Raising a lower bound with T1 and T2 operators, a few at a time: 4 electrons in 4 orbitals of germylene

Germylene (GeH₂, SMILES [GeH2]). Bond lengths in Å: Ge–H3 1.61. We keep 4 electrons in 4 localized RHF/def2-SVP orbitals, and freeze the other 30. Filled in the mean field: 1 = σ(Ge–H3), 2 = sp(Ge). Empty: 3 = p(Ge), 4 = σ*(Ge–H3).

Let a_p and b_p remove an up and a down electron from orbital p, and E_pq = a_p†a_q + b_p†b_q. Then H = Σ h_pq E_pq + ½ Σ (pq|rs) (E_pq E_rs − δ_qr E_ps) is defined by these rounded integrals, with h_pq = h_qp and (pq|rs) = (qp|rs) = (rs|pq). Any others are set to zero. That can drop small repulsion integrals, apart from their mean field, which we add to h. With that and the rounding, this H is only a model of the active space. Energies are in millihartree.
h11 = −1590, h22 = −1419, h33 = −1192, h44 = −1049, h12 = −133, h14 = 8, h24 = −94
(11|11) = 546, (11|22) = 276, (11|33) = 297, (11|44) = 458, (22|22) = 435, (22|33) = 352, (22|44) = 314, (33|33) = 362, (33|44) = 308, (44|44) = 431
(12|12) = 13, (13|13) = 16, (14|14) = 114, (23|23) = 66, (24|24) = 41, (34|34) = 19
(11|12) = 24, (11|14) = −94, (11|24) = 59, (22|12) = 5, (22|14) = 53, (22|24) = −13, (33|12) = 14, (33|14) = 40, (33|24) = 13, (44|12) = 13, (44|14) = −65, (44|24) = 35
(12|14) = 11, (12|24) = 20, (13|23) = 14, (13|34) = 15, (14|24) = −11, (23|34) = 15

E₀ is the lowest energy of this finite-basis H for N↑ = 2 up and N↓ = 2 down electrons. Write u_p = a_p†a_p and d_p = b_p†b_p for the occupations. ⟨H⟩ is linear in the moments, the expectation values of normal-ordered products, which make up the reduced density matrices (RDMs). As H is real, we can take the state to be real, so that a product and its adjoint have the same moment. We also average every state over exchanging up and down, so that ⟨d1⟩ = ⟨u1⟩ and so on. Minimizing ⟨H⟩ over all values of the moments that meet a chosen set of necessary conditions is a semidefinite program, and gives a lower bound (the variational 2-RDM method, or bootstrap).

The N-representability conditions that we impose are:
- Sum rules: ⟨(N↑ − 2)X⟩ = ⟨(N↓ − 2)X⟩ = 0, where X is 1, a_p†a_q or b_p†b_q.
- The square O†O has ⟨O†O⟩ ≥ 0 for every real combination O of the operators in a chosen basis, so that their moment matrix ⟨A†B⟩ is positive semidefinite. It has a block for each way of changing N↑ and N↓, up to exchanging them: a†a (with b†b and 1), a†b, aa, ba, a†a†, a†b†, a and a†. Complete blocks give the P (pair), Q (hole pair) and G (particle–hole) conditions.

For a cubic operator O, the three-body terms cancel in the anticommutator {O†, O} = O†O + OO†, which we take as its square. So ⟨{O†, O}⟩ ≥ 0 is one more condition on the same moments (Erdahl). Cubic operators in the basis get blocks of their own, with entries ⟨{A†, B}⟩. The blocks are a†aa (with b†ba) and b†aa, which if complete give the T2 condition, and aaa and baa, which give T1.

This H is small enough to diagonalize, so we do that first. To make a trial state, we take the main kets of the exact lowest state, and optimize and round their amplitudes. This trial state, which we don't normalize, gives an upper bound. In its kets, pq creates the singlet pair a_p†b_q† + a_q†b_p†, and pp creates a_p†b_p†.
ψ = 500|11 22⟩ − 70|11 33⟩ − 55|22 44⟩ − 16|11 44⟩ − 13|12 44⟩ − 8|22 33⟩ + 8|33 44⟩ + 5|11 24⟩ + 3|14 22⟩ − 2|14 33⟩
Its energy is U ≈ −3982.859, and its correlation energy, counted from its first ket, is 24. The orbitals hold 1.97, 1.96, 0.04 and 0.03 electrons. By the gap we mean U minus the lower bound, and by a gain or loss a rise or fall of the lower bound. We also use E₀ to judge our progress and decide when to stop.

We start with every linear and quadratic operator in the basis. The bound is then −3984.201.

At each step we look for single operators or small groups that would rule out the current minimizer, and shortlist them, mainly by cheap estimates that use ψ. We try each candidate by solving again, and keep the one that raises the bound most per operator. Those that we show or work through are picked afterwards: the winner, and a sample that favours large gains and violations. Choices are made before rounding, and ties or very near ties are broken arbitrarily. Gains, losses and computed bounds follow from the rounded gaps, so a very small gain or loss shows as zero. Moments, matrix entries, weights and other diagnostics are each rounded from unrounded values, so they can disagree in the last digits, or show as zero when small. Numbers are computed in floating point unless they are called proved. Proved bounds are rounded outwards, and the windows between them come from the printed numbers, as do percentages. By the minimizer we mean the optimal moments, taken near their analytic centre if they aren't unique.

The dual solution is a certificate: it writes ⟨H⟩ as the bound plus nonnegative terms, such as weighted squares. A term's slack is its value in ψ, so the slacks add up to the gap and show where the bound, or ψ, falls short. In a tight certificate, an operator's square can therefore have a large weight only if the operator nearly annihilates ψ. A certificate's split into squares isn't unique, so squares that we quote in different places can come from different splits. If a square averages to −v at the minimizer, forcing it up to zero should raise the bound by about kv²/2, where k is its stiffness. A new operator often gains more than that, since it allows other squares too. One extra solve gives the stiffness of every square: 1/k = gᵀ(∇²Φ)⁻¹g, where g is the gradient of that average with respect to the independent moments, and Φ = −μ Σ log det is the interior-point solver's barrier, summed over the blocks and scalar inequalities, at the central path's point with μ = gap/200.

Step 1. The gap is 1.342. We try 22 candidates, and show 8.
Slack in each block or other part of the certificate, leaving out any that rounds to zero: a†a 0.78, a†b 0.20, ba 0.21, a†b† 0.15.
Terms with most slack, taking at most one from each block: the square of u2 + d2 + 0.97 u3 − 2 + … with weight 94 has 0.45; the square of a2†b2 + 0.55 a1†b2 − 0.38 a1†b4 + 0.19 a2†b4 + … with weight 175 has 0.19; the square of b4a4 − 0.12 b4a1 − 0.12 b1a4 + 0.12 b1a1 + … with weight 519 has 0.16.
(a) The minimizer has ⟨a1†b1†b2a2⟩ = 0.0081 (0.0056 in ψ; coefficient 26 in ⟨H⟩, counting every term with this moment). For A = b1†a3a2 and B = b2†a3a1,
⟨{A†, A}⟩ = ⟨u1⟩ − ⟨u1d2⟩ − ⟨u1d3⟩ + ⟨u2u3⟩ = 0.0006
⟨{A†, B}⟩ = −⟨a1†b1†b2a2⟩ = −0.0081, ⟨{B†, B}⟩ = ⟨u2⟩ + ⟨u1u3⟩ − ⟨u1d2⟩ − ⟨u2d3⟩ = 0.024
So O = A + 0.3B has ⟨{O†, O}⟩ = −0.0021, against 0.00076 in ψ.
Adding b1†a3a2 and b2†a3a1 would give the enlarged matrix the lowest eigenvalue −0.0020, whose eigenvector's square has stiffness 140000, which suggests a gain of 0.28. They gain 0.311, though neither helps alone.
(b) The minimizer has ⟨a1†b1†b2a2⟩ = 0.0081 (0.0056 in ψ; coefficient 26 in ⟨H⟩). For A = b1†a3a2, B = b2†a3a1 and C = b3†a2a1,
⟨{A†, A}⟩ = ⟨u1⟩ − ⟨u1d2⟩ − ⟨u1d3⟩ + ⟨u2u3⟩ = 0.0006
⟨{A†, B}⟩ = −⟨a1†b1†b2a2⟩ = −0.0081, ⟨{B†, B}⟩ = ⟨u2⟩ + ⟨u1u3⟩ − ⟨u1d2⟩ − ⟨u2d3⟩ = 0.024
⟨{A†, C}⟩ = ⟨a1†b1†b3a3⟩ = −0.025, ⟨{B†, C}⟩ = −⟨a2†b2†b3a3⟩ = 0.140, ⟨{C†, C}⟩ = ⟨u3⟩ + ⟨u1u2⟩ − ⟨u1d3⟩ − ⟨u2d3⟩ = 0.97
So O = A + 0.6B − 0.07C has ⟨{O†, O}⟩ = −0.0040, against 0.0012 in ψ.
Adding b1†a3a2, b2†a3a1 and b3†a2a1 would give eigenvalue −0.0030 and stiffness 82000, so we expect 0.37. They gain 0.608, though none of them helps alone.
(c) The minimizer has ⟨a1†b1†b2a2⟩ = 0.0081 (0.0056 in ψ; coefficient 26 in ⟨H⟩). For A = b2†a4a1 and B = b1†a4a2,
⟨{A†, A}⟩ = ⟨u2⟩ + ⟨u1u4⟩ − ⟨u1d2⟩ − ⟨u2d4⟩ = 0.0007
⟨{A†, B}⟩ = −⟨a1†b1†b2a2⟩ = −0.0081, ⟨{B†, B}⟩ = ⟨u1⟩ − ⟨u1d2⟩ − ⟨u1d4⟩ + ⟨u2u4⟩ = 0.025
So O = A + 0.3B has ⟨{O†, O}⟩ = −0.0019, against 0.00065 in ψ.
Adding b1†a4a2 and b2†a4a1 would give eigenvalue −0.0017 and stiffness 52000, so we expect 0.075. They gain 0.075, though neither helps alone.
Gains from other candidates: b3†a4a2 and b4†a3a2 → 0.088; b1a3a1, b2a3a2 and b2a4a3 → 0.284; b3a3a1 and b4a4a1 → 0.088; b1a4a1 and b2a4a2 → 0.311; b1a4a1, b2a4a2 and b3a4a3 → 0.608.
We keep b1†a3a2, b2†a3a1 and b3†a2a1. To see why b2†a3a1 and b3†a2a1 go together, note that b2†a3a1|11 33⟩ = −b3†a2a1|11 22⟩. These kets have amplitudes −70 and 500 in ψ, so they cancel in b2†a3a1 − 0.14 b3†a2a1. Its square averages to 0.011 in ψ, against 0.031 for b2†a3a1 alone. The new certificate has b3†a2a1 in the square of b1†a3a2 + 0.36 b2†a3a1 − 0.03 b3†a2a1, with weight 408.

Step 2. The gap is 0.734. We try 22 candidates, and show 11.
Slack by part: a†a 0.38, a†b 0.11, aa 0.01, ba 0.06, a†b† 0.11, b†aa 0.06.
Terms with most slack: the square of a1†a4 + b1†b4 − 0.19 a2†a4 − 0.35 + … with weight 107 has 0.13; the square of a2†b2 + 0.39 a1†b2 + 0.35 a2†b4 − 0.28 a4†b4 + … with weight 184 has 0.09; the square of b1†a3a2 + 0.36 b2†a3a1 − 0.03 b3†a2a1 with weight 408 has 0.06.
(a) The minimizer has ⟨d2a2†a4⟩ = 0.013 (0.010 in ψ; coefficient −52 in ⟨H⟩) and ⟨d1a1†a2⟩ = 0.0032 (0.0007 in ψ; coefficient 96 in ⟨H⟩). For A = b1†a2a1, B = b2†a2a1 and C = b2†a4a1,
⟨{A†, A}⟩ = ⟨u1⟩ + ⟨u1u2⟩ − ⟨u1d1⟩ − ⟨u1d2⟩ = 0.0006
⟨{A†, B}⟩ = ⟨a1†a2⟩ − ⟨d1a1†a2⟩ − ⟨d2a1†a2⟩ = −0.0027, ⟨{B†, B}⟩ = ⟨u2⟩ + ⟨u1u2⟩ − ⟨u1d2⟩ − ⟨u2d2⟩ = 0.0022
⟨{A†, C}⟩ = −⟨a1†b4†b2a2⟩ = 0.0000, ⟨{B†, C}⟩ = ⟨u1a2†a4⟩ − ⟨d2a2†a4⟩ = −0.0026, ⟨{C†, C}⟩ = ⟨u2⟩ + ⟨u1u4⟩ − ⟨u1d2⟩ − ⟨u2d4⟩ = 0.002
So O = A + B + 0.7C has ⟨{O†, O}⟩ = −0.0053, against 0.00009 in ψ.
Adding b1†a2a1, b2†a2a1 and b2†a4a1 would give eigenvalue −0.0021 and stiffness 150000, so we expect 0.33. They gain 0.349, though none of them helps alone.
(b) The minimizer has ⟨a2†b4†b3a3⟩ = −0.0042 (−0.0015 in ψ; coefficient 60 in ⟨H⟩) and ⟨u3d4⟩ = 0.0037 (0.0003 in ψ). For A = b1†a3a2, B = b3†a4a1, C = b2†a3a1 and D = b3†a2a1,
⟨{A†, A}⟩ = ⟨u1⟩ − ⟨u1d2⟩ − ⟨u1d3⟩ + ⟨u2u3⟩ = 0.0013
⟨{A†, B}⟩ = 0, ⟨{B†, B}⟩ = ⟨u3⟩ + ⟨u1u4⟩ − ⟨u1d3⟩ − ⟨u3d4⟩ = 0.0014
⟨{A†, C}⟩ = −⟨a1†b1†b2a2⟩ = −0.00515, ⟨{B†, C}⟩ = −⟨a2†b4†b3a3⟩ = 0.0042, ⟨{C†, C}⟩ = ⟨u2⟩ + ⟨u1u3⟩ − ⟨u1d2⟩ − ⟨u2d3⟩ = 0.0266
⟨{A†, D}⟩ = ⟨a1†b1†b3a3⟩ = −0.0173, ⟨{B†, D}⟩ = ⟨u1a2†a4⟩ − ⟨d3a2†a4⟩ = 0.011, ⟨{C†, D}⟩ = −⟨a2†b2†b3a3⟩ = 0.136, ⟨{D†, D}⟩ = ⟨u3⟩ + ⟨u1u2⟩ − ⟨u1d3⟩ − ⟨u2d3⟩ = 0.97
So O = A − 0.8B + 0.6C − 0.06D has ⟨{O†, O}⟩ = −0.0016, against 0.0020 in ψ.
Adding b3†a4a1 would give eigenvalue −0.00078 and stiffness 220000, so we expect 0.067. It gains 0.109.
Gains from other candidates: b1†b3a1 and b1†b3a2 → 0.065; b1†a2a1 and b2†a2a1 → 0.159; b1†a3a1 → 0.128; b2†a3a2 → 0.036; b3†a4a1, b3†a4a2 and b4†a3a1 → 0.133; b3†a4a1 and b4†a3a1 → 0.131; b4†a3a2 → 0.055; b3a4a1 and b3a4a2 → 0.077; b2a3a2, b1a4a3 and b2a4a3 → 0.349.
We keep b1†a3a1, which takes two electrons from σ(Ge–H3) and p(Ge) and puts one into σ(Ge–H3). The new certificate has b1†a3a1 in the square of b1†a3a2 + 0.32 b2†a3a1 + 0.19 b1†a3a1 − 0.03 b3†a2a1, with weight 507.

Step 3. The gap is 0.606. We try 22 candidates, and show 8.
(a) The minimizer has ⟨a2†b4†b3a3⟩ = −0.0041 (−0.0015 in ψ; coefficient 60 in ⟨H⟩) and ⟨u3d4⟩ = 0.0037 (0.0003 in ψ). For A = b1†a3a2, B = b3†a4a1, C = b2†a3a1 and D = b3†a2a1,
⟨{A†, A}⟩ = ⟨u1⟩ − ⟨u1d2⟩ − ⟨u1d3⟩ + ⟨u2u3⟩ = 0.00132
⟨{A†, B}⟩ = 0, ⟨{B†, B}⟩ = ⟨u3⟩ + ⟨u1u4⟩ − ⟨u1d3⟩ − ⟨u3d4⟩ = 0.0015
⟨{A†, C}⟩ = −⟨a1†b1†b2a2⟩ = −0.00514, ⟨{B†, C}⟩ = −⟨a2†b4†b3a3⟩ = 0.0041, ⟨{C†, C}⟩ = ⟨u2⟩ + ⟨u1u3⟩ − ⟨u1d2⟩ − ⟨u2d3⟩ = 0.0268
⟨{A†, D}⟩ = ⟨a1†b1†b3a3⟩ = −0.0167, ⟨{B†, D}⟩ = ⟨u1a2†a4⟩ − ⟨d3a2†a4⟩ = 0.013, ⟨{C†, D}⟩ = −⟨a2†b2†b3a3⟩ = 0.137, ⟨{D†, D}⟩ = ⟨u3⟩ + ⟨u1u2⟩ − ⟨u1d3⟩ − ⟨u2d3⟩ = 0.97
So O = A − 0.7B + 0.5C − 0.05D has ⟨{O†, O}⟩ = −0.0011, against 0.0012 in ψ.
Adding b3†a4a1 would give eigenvalue −0.00067 and stiffness 240000, so we expect 0.054. It gains 0.113.
(b) The minimizer has ⟨d2a2†a4⟩ = 0.016 (0.010 in ψ; coefficient −52 in ⟨H⟩) and ⟨u3⟩ = 0.0227 (0.0195 in ψ). For A = b2a4a3, B = b2a3a2 and C = b1a4a3,
⟨{A†, A}⟩ = 1 − ⟨u2⟩ − ⟨u3⟩ − ⟨u4⟩ + ⟨u2d3⟩ + ⟨u2d4⟩ + ⟨u3u4⟩ = 0.0018
⟨{A†, B}⟩ = ⟨a2†a4⟩ − ⟨d2a2†a4⟩ − ⟨u3a2†a4⟩ = −0.0029, ⟨{B†, B}⟩ = 1 − 2⟨u2⟩ − ⟨u3⟩ + ⟨u2u3⟩ + ⟨u2d2⟩ + ⟨u2d3⟩ = 0.002
⟨{A†, C}⟩ = −⟨a1†a2⟩ + ⟨d3a1†a2⟩ + ⟨d4a1†a2⟩ = −0.0021, ⟨{B†, C}⟩ = −⟨a1†b4†b2a2⟩ = −0.0001, ⟨{C†, C}⟩ = 1 − ⟨u1⟩ − ⟨u3⟩ − ⟨u4⟩ + ⟨u1d3⟩ + ⟨u1d4⟩ + ⟨u3u4⟩ = 0.000
So O = A + 0.8B + 0.8C has ⟨{O†, O}⟩ = −0.0050, against 0.00020 in ψ.
Adding b2a3a2, b1a4a3 and b2a4a3 would give eigenvalue −0.0023 and stiffness 130000, so we expect 0.34. They gain 0.248, though none of them helps alone.
Gains from other candidates: b1†b3a1 and b1†b3a2 → 0.036; b1†a2a1, b2†a2a1 and b2†a4a1 → 0.248; b1†a4a2, b2†a2a1 and b2†a4a1 → 0.113; b4†a3a2 → 0.047; b4†a4a3 → 0.004; b1a3a1, b2a3a2 and b2a4a3 → 0.113.
We keep b3†a4a1, which takes two electrons from σ(Ge–H3) and σ*(Ge–H3) and puts one into p(Ge). Since b3†a4a1 takes an electron from the nearly empty σ*(Ge–H3), and its adjoint puts an electron into the nearly full σ(Ge–H3), both nearly annihilate ψ, and its square averages to only 0.0020 there. The new certificate has b3†a4a1 in the square of b1†a3a2 + 0.32 b2†a3a1 − 0.19 b3†a4a1 + 0.19 b1†a3a1 + …, with weight 509, and its cross terms with b3†a4a1 supply 37 of the coefficient 60 of ⟨a1†b4†b3a3⟩ in ⟨H⟩.

Step 4. The gap is 0.493. We try 22 candidates, and show 11.
Slack by part: a†a 0.194, a†b 0.110, ba 0.056, a†b† 0.051, b†aa 0.082.
Terms with most slack: the square of a1†a4 + b1†b4 − 0.28 a2†a4 − 0.52 + … with weight 101 has 0.09; the square of a2†b2 − 0.67 a4†b4 + 0.46 a1†b2 − 0.46 a1†b4 + … with weight 146 has 0.08.
(a) The minimizer has ⟨d1a1†a2⟩ = 0.0027 (0.0007 in ψ; coefficient 96 in ⟨H⟩) and ⟨d3a1†a2⟩ = −0.0006 (0.0000 in ψ; coefficient 56 in ⟨H⟩). For A = b1†b3a1 and B = b1†b3a2,
⟨{A†, A}⟩ = ⟨u1⟩ − ⟨u1u3⟩ − ⟨u1d1⟩ + ⟨u1d3⟩ = 0.0009
⟨{A†, B}⟩ = −⟨d1a1†a2⟩ + ⟨d3a1†a2⟩ = −0.0033, ⟨{B†, B}⟩ = ⟨u1⟩ − ⟨u1u3⟩ − ⟨u1d2⟩ + ⟨u2d3⟩ = 0.0030
So O = A + 0.7B has ⟨{O†, O}⟩ = −0.0023, against 0.00031 in ψ.
Adding b1†b3a1 and b1†b3a2 would give eigenvalue −0.0016 and stiffness 47000, so we expect 0.060. They gain 0.041, though neither helps alone.
(b) The minimizer has ⟨d2a2†a4⟩ = 0.0129 (0.0098 in ψ; coefficient −52 in ⟨H⟩) and ⟨d1a1†a2⟩ = 0.0027 (0.0007 in ψ; coefficient 96 in ⟨H⟩). For A = b2†a2a1, B = b1†a2a1 and C = b2†a4a1,
⟨{A†, A}⟩ = ⟨u2⟩ + ⟨u1u2⟩ − ⟨u1d2⟩ − ⟨u2d2⟩ = 0.0015
⟨{A†, B}⟩ = ⟨a1†a2⟩ − ⟨d1a1†a2⟩ − ⟨d2a1†a2⟩ = −0.0021, ⟨{B†, B}⟩ = ⟨u1⟩ + ⟨u1u2⟩ − ⟨u1d1⟩ − ⟨u1d2⟩ = 0.0002
⟨{A†, C}⟩ = ⟨u1a2†a4⟩ − ⟨d2a2†a4⟩ = −0.0025, ⟨{B†, C}⟩ = −⟨a1†b4†b2a2⟩ = −0.0001, ⟨{C†, C}⟩ = ⟨u2⟩ + ⟨u1u4⟩ − ⟨u1d2⟩ − ⟨u2d4⟩ = 0.001
So O = A + 0.9B + 0.7C has ⟨{O†, O}⟩ = −0.0053, against 0.00010 in ψ.
Adding b1†a2a1, b2†a2a1 and b2†a4a1 would give eigenvalue −0.0022 and stiffness 130000, so we expect 0.31. They gain 0.252, though none of them helps alone.
Gains from other candidates: b1†b3a1, b1†b3a2 and b2†b3a2 → 0.069; b1†a2a1 and b2†a2a1 → 0.104; b1†a4a3 → 0.015; b2†a3a2 → 0.012; b3†a3a1 and b3†a3a2 → 0.067; b3†a3a1, b3†a3a2 and b3†a4a3 → 0.072; b4†a3a1 → 0.009; b4†a3a2 → 0.032; b2a3a2, b1a4a3 and b2a4a3 → 0.252.
We keep b1†a2a1, b2†a2a1 and b2†a4a1. Since b2†a4a1 takes an electron from the nearly empty σ*(Ge–H3), and its adjoint puts an electron into the nearly full σ(Ge–H3), both nearly annihilate ψ, and its square averages to only 0.0012 there. The new certificate has b2†a4a1 in the square of b2†a2a1 + 0.95 b1†a2a1 + 0.48 b2†a4a1, with weight 122, and its cross terms with b2†a4a1 supply 118 of the coefficient 192 of ⟨u1a2†a4⟩ in ⟨H⟩.

Step 5. The gap is 0.241. We try 23 candidates, and show 8.
(a) The minimizer has ⟨d2a2†a4⟩ = 0.015 (0.010 in ψ; coefficient −52 in ⟨H⟩). For A = b3†a3a1, B = b2†a2a1 and C = b2†a4a1,
⟨{A†, A}⟩ = ⟨u3⟩ + ⟨u1u3⟩ − ⟨u1d3⟩ − ⟨u3d3⟩ = 0.0009
⟨{A†, B}⟩ = −⟨a2†b3†b2a3⟩ = 0.00053, ⟨{B†, B}⟩ = ⟨u2⟩ + ⟨u1u2⟩ − ⟨u1d2⟩ − ⟨u2d2⟩ = 0.0009
⟨{A†, C}⟩ = −⟨a2†b3†b4a3⟩ = 0.00109, ⟨{B†, C}⟩ = ⟨u1a2†a4⟩ − ⟨d2a2†a4⟩ = −0.00090, ⟨{C†, C}⟩ = ⟨u2⟩ + ⟨u1u4⟩ − ⟨u1d2⟩ − ⟨u2d4⟩ = 0.0017
So O = A − 0.9B − 0.9C has ⟨{O†, O}⟩ = −0.0014, against 0.00058 in ψ.
Adding b3†a3a1 would give eigenvalue −0.00050 and stiffness 220000, so we expect 0.028. It gains 0.060.
(b) The minimizer has ⟨a2†a4⟩ = 0.014 (0.010 in ψ; coefficient −376 in ⟨H⟩). For A = b2a4a1, B = b1a4a2 and C = b4a4a1,
⟨{A†, A}⟩ = 1 − ⟨u1⟩ − ⟨u2⟩ − ⟨u4⟩ + ⟨u1u4⟩ + ⟨u1d2⟩ + ⟨u2d4⟩ = 0.0006
⟨{A†, B}⟩ = ⟨a1†b2†b1a2⟩ = 0.00096, ⟨{B†, B}⟩ = 1 − ⟨u1⟩ − ⟨u2⟩ − ⟨u4⟩ + ⟨u1d2⟩ + ⟨u1d4⟩ + ⟨u2u4⟩ = 0.0004
⟨{A†, C}⟩ = −⟨a2†a4⟩ + ⟨d1a2†a4⟩ + ⟨d4a2†a4⟩ = −0.0008, ⟨{B†, C}⟩ = ⟨a1†b2†b1a4⟩ = 0.0003, ⟨{C†, C}⟩ = 1 − ⟨u1⟩ − 2⟨u4⟩ + ⟨u1u4⟩ + ⟨u1d4⟩ + ⟨u4d4⟩ = 0.002
So O = A − B + 0.4C has ⟨{O†, O}⟩ = −0.0015, against 0.00032 in ψ.
Adding b2a4a1, b4a4a1 and b1a4a2 would give eigenvalue −0.00066 and stiffness 180000, so we expect 0.039. They gain 0.038, though none of them helps alone.
Gains from other candidates: b1†a4a1 → 0.003; b1†a4a1, b1†a4a2 and b3†a3a1 → 0.071; b1†a4a2 → 0.002; b2†a3a2 → 0.035; b4†a3a1 → 0.003; b4†a3a2 → 0.079.
We keep b4†a3a2, which takes two electrons from sp(Ge) and p(Ge) and puts one into σ*(Ge–H3). The new certificate has b4†a3a2 in the square of b1†a3a2 + 0.31 b2†a3a1 − 0.17 b4†a3a2 − 0.16 b3†a4a1 + …, with weight 574, and its cross terms with b4†a3a2 supply 199 of the coefficient 212 of ⟨d2a1†a4⟩ in ⟨H⟩.

Step 6. The gap is 0.162. We try 22 candidates, and show 9.
Terms with most slack: the square of b1†a3a2 + 0.3 b2†a3a1 − 0.17 b4†a3a2 − 0.16 b3†a4a1 + … with weight 572 has 0.053; the square of a2†b2† + 0.59 a1†b1† + 0.28 a1†b2† + 0.28 a2†b1† + … with weight 320 has 0.039.
add | lowest eigenvector of the enlarged matrix | eigenvalue −v | eigenvector's square in ψ | k | kv²/2 | gain
b2†a3a2 | 0.8 b2†a3a2 + 0.5 b1†a3a1 + 0.3 b4†a3a2 − 0.3 b1†a3a2 + … | −0.00052 | 0.00011 | 200000 | 0.027 | 0.030
b2†a3a2, b4†a3a1, b4†a4a3 | 0.5 b2†a3a2 + 0.5 b4†a4a3 + 0.5 b4†a3a2 + 0.4 b1†a3a1 + … | −0.00079 | 0.000074 | 95000 | 0.030 | 0.049
b2†a4a3 | 0.9 b1†a3a2 − 0.4 b4†a3a2 + 0.3 b2†a3a1 − 0.013 b2†a4a3 + … | −0.000086 | 0.000039 | 5500000 | 0.020 | 0.033
b3†a3a1 | 0.6 b2†a2a1 − 0.6 b3†a3a1 + 0.5 b2†a4a1 + 0.2 b1†a2a1 | −0.00032 | 0.000088 | 420000 | 0.022 | 0.037
b3†a4a2 | 0.7 b1†a3a2 − 0.5 b4†a3a2 − 0.3 b1†a3a1 − 0.1 b3†a4a2 + … | −0.00014 | 0.000029 | 940000 | 0.009 | 0.022
b4†a3a1 | 0.8 b1†a3a1 + 0.5 b3†a4a1 + 0.2 b4†a3a2 + 0.2 b4†a3a1 + … | −0.00022 | 0.00010 | 180000 | 0.004 | 0.010
b4†a4a1 | 0.8 b4†a4a1 − 0.5 b2†a4a1 − 0.3 b2†a2a1 − 0.2 b1†a2a1 | −0.00028 | 0.000056 | 310000 | 0.012 | 0.017
b1a2a1, b4a2a1, b4a4a1 | 0.9 b4a2a1 + 0.5 b4a4a1 − 0.017 b1a2a1 | −0.00041 | 0.00010 | 220000 | 0.018 | 0.022
b2a4a1, b4a4a1, b1a4a2 | 0.7 b2a4a1 − 0.6 b1a4a2 + 0.3 b4a4a1 | −0.00046 | 0.00015 | 200000 | 0.021 | 0.023
We keep b3†a3a1, which takes two electrons from σ(Ge–H3) and p(Ge) and puts one into p(Ge).

Step 7. The gap is 0.125. We try 22 candidates, and show 9.
add | eigenvector | −v | in ψ | k | kv²/2 | gain
b1†a4a2, b3†a4a3, b4†a4a1 | 0.7 b4†a4a1 − 0.6 b2†a4a1 − 0.4 b3†a4a3 + 0.2 b1†a2a1 + … | −0.00031 | 0.000014 | 170000 | 0.008 | 0.013
b1†a4a3 | 0.9 b1†a3a2 + 0.4 b1†a3a1 + 0.2 b2†a3a1 − 0.012 b1†a4a3 + … | −0.000076 | 0.000013 | 3200000 | 0.009 | 0.019
b2†a3a2 | 0.7 b2†a3a2 − 0.5 b1†a3a2 + 0.3 b4†a3a2 + 0.3 b1†a3a1 + … | −0.00019 | 0.000051 | 190000 | 0.003 | 0.005
b2†a4a3 | 0.9 b1†a3a2 − 0.4 b4†a3a2 + 0.2 b1†a3a1 − 0.014 b2†a4a3 + … | −0.000088 | 0.000029 | 4700000 | 0.018 | 0.031
b3†a3a2 | 0.6 b1†a2a1 − 0.6 b3†a3a2 + 0.3 b3†a3a1 + 0.3 b2†a2a1 + … | −0.00018 | 0.000003 | 220000 | 0.004 | 0.005
b3†a4a3 | 0.8 b1†a2a1 + 0.6 b3†a3a1 + 0.3 b3†a4a3 + 0.1 b2†a4a1 + … | −0.000017 | 0.0000015 | 730000 | <0.001 | 0.001
b4†a4a2 | 0.8 b1†a2a1 + 0.5 b3†a3a1 − 0.4 b4†a4a2 + 0.09 b2†a2a1 + … | −0.000011 | 0.0000013 | 1100000 | <0.001 | 0.000
b3a2a1, b2a3a2, b4a3a2 | 0.8 b4a3a2 − 0.4 b3a2a1 − 0.4 b2a3a2 | −0.00018 | 0.000051 | 190000 | 0.003 | 0.004
b1a3a1, b2a3a2, b4a3a2 | 0.8 b4a3a2 − 0.6 b2a3a2 + 0.09 b1a3a1 | −0.00021 | 0.000012 | 230000 | 0.005 | 0.006
We keep b2†a4a3, which takes two electrons from p(Ge) and σ*(Ge–H3) and puts one into sp(Ge). The new certificate has b2†a4a3 in the square of b1†a3a2 + 0.3 b2†a3a1 − 0.23 b4†a3a2 − 0.008 b2†a4a3 + …, with weight 551.

Step 8. The gap is 0.094. We try 23 candidates, and show 7.
Terms with most slack: the square of a2†b2† + 0.55 a1†b1† + 0.3 a1†b2† + 0.3 a2†b1† + … with weight 336 has 0.036; the square of b1†a3a2 + 0.3 b2†a3a1 − 0.23 b4†a3a2 − 0.16 b3†a4a1 + … with weight 550 has 0.016; the square of a1†a4 + b1†b4 − 0.2 a2†a4 − 0.2 b2†b4 + … with weight 147 has 0.015.
add | eigenvector | −v | in ψ | k | kv²/2 | gain
b4†b3a2, b4†b3a4 | 0.9 b4†b3a4 − 0.4 b4†b3a2 | −0.00014 | 0.00029 | 180000 | 0.002 | 0.002
b2†a3a2 | 0.8 b2†a3a2 + 0.4 b4†a3a2 − 0.3 b1†a3a2 + 0.3 b1†a3a1 + … | −0.00033 | 0.00010 | 180000 | 0.010 | 0.015
b4†a4a1 | 0.8 b4†a4a1 − 0.5 b2†a4a1 − 0.3 b2†a2a1 − 0.2 b1†a2a1 + … | −0.00027 | 0.000050 | 350000 | 0.013 | 0.016
b4†a4a2 | 0.7 b1†a2a1 + 0.5 b3†a3a1 − 0.5 b4†a4a2 − 0.05 b2†a2a1 + … | −0.000025 | 0.0000051 | 2600000 | 0.001 | 0.001
b4†a4a3 | 0.8 b4†a4a3 − 0.4 b1†a3a1 − 0.4 b1†a3a2 + 0.3 b4†a3a2 + … | −0.00013 | 0.000060 | 420000 | 0.004 | 0.005
b1a3a1, b2a3a2, b4a3a2 | 0.8 b4a3a2 − 0.6 b2a3a2 + 0.09 b1a3a1 | −0.00036 | 0.000011 | 280000 | 0.018 | 0.020
b2a3a2, b4a3a2 | 0.9 b4a3a2 − 0.4 b2a3a2 | −0.00022 | 0.000066 | 400000 | 0.010 | 0.013
We keep b4†a4a1, which takes two electrons from σ(Ge–H3) and σ*(Ge–H3) and puts one into σ*(Ge–H3). The new certificate has b4†a4a1 in the square of b4†a4a1 − 0.4 b2†a4a1 − 0.31 b1†a2a1 − 0.3 b2†a2a1 + …, with weight 100, and its cross terms with b4†a4a1 supply −81 of the coefficient −376 of ⟨a2†a4⟩ in ⟨H⟩.

With 12 operators added, the bound is −3982.937 and the gap is 0.078. We stop here, because little is left to gain in this way.

To judge what completing one block would gain, we can add up kv²/2 over the negative eigenvectors that it would have at the last minimizer:
block | lowest eigenvalue | Σ kv²/2 | gain
a†aa | −0.00032 | 0.069 | 0.069
b†aa | −0.00027 | 0.017 | 0.039
aaa | 0 | 0 | 0.000
baa | −0.00027 | 0.017 | 0.039
Completing every cubic block would leave a gap of 0.009.

To see which of the first 7 choices still matter, we take each out of the final basis in turn:
operators | gain when added | loss if removed now
b1†a3a2, b2†a3a1, b3†a2a1 | 0.608 | 0.896
b1†a3a1 | 0.128 | 0.011
b3†a4a1 | 0.113 | 0.066
b1†a2a1, b2†a2a1, b2†a4a1 | 0.252 | 0.372
b4†a3a2 | 0.079 | 0.103
b3†a3a1 | 0.037 | 0.017
b2†a4a3 | 0.031 | 0.045

Call an orbital full if it holds over 1.5 electrons in ψ, empty if under 0.5, and otherwise half-full. This is what the bound loses when a whole class of operators is taken out of the basis, leaving aside the constant and any linear operators:
takes electrons from | puts them into | operators | loss
full, full | full | 2 | 0.306
empty, full | full | 4 | 1.241
empty, empty | full | 1 | 0.045
full, full | empty | 1 | 0.371
empty, full | empty | 4 | 0.280

The sum-of-squares certificate for the conditions that we chose, rounded to rational numbers and verified in exact arithmetic, proves E₀ ≥ −3982.938. These are some of its main squares:
weight | operator | slack
319 | a2†b2† + 0.56 a1†b1† + 0.28 a1†b2† + 0.28 a2†b1† + … | 0.029
281 | b4a4 + 0.11 b1a1 + 0.05 b3a3 + 0.04 b2a2 + … | 0.010
214 | a1†a4 + 0.83 b1†b4 − 0.18 b2†b4 − 0.15 a2†a4 + … | 0.009
181 | u2 − d2 + 0.54 u4 − 0.54 d4 + … | 0.001
552 | b1†a3a2 − 0.3 b4†a3a2 + 0.3 b2†a3a1 − 0.16 b3†a4a1 + … | 0.015
63 | b1†a3a1 − 0.23 b2†a3a1 − 0.11 b3†a4a1 − 0.1 b4†a3a2 + … | 0.001
Note that u2|11 22⟩ = d2|11 22⟩. So this ket of ψ is annihilated by u2 − d2. Its square averages to 0.001 in ψ, against 1.0 for u2 alone.

With the trial state, we have proved −3982.938 ≤ E₀ ≤ −3982.859, a window of 0.079, or 0.33% of ψ's correlation energy. Our earlier diagonalization gave E₀ ≈ −3982.868, so the lower bound is off by 0.070 and the upper by 0.009.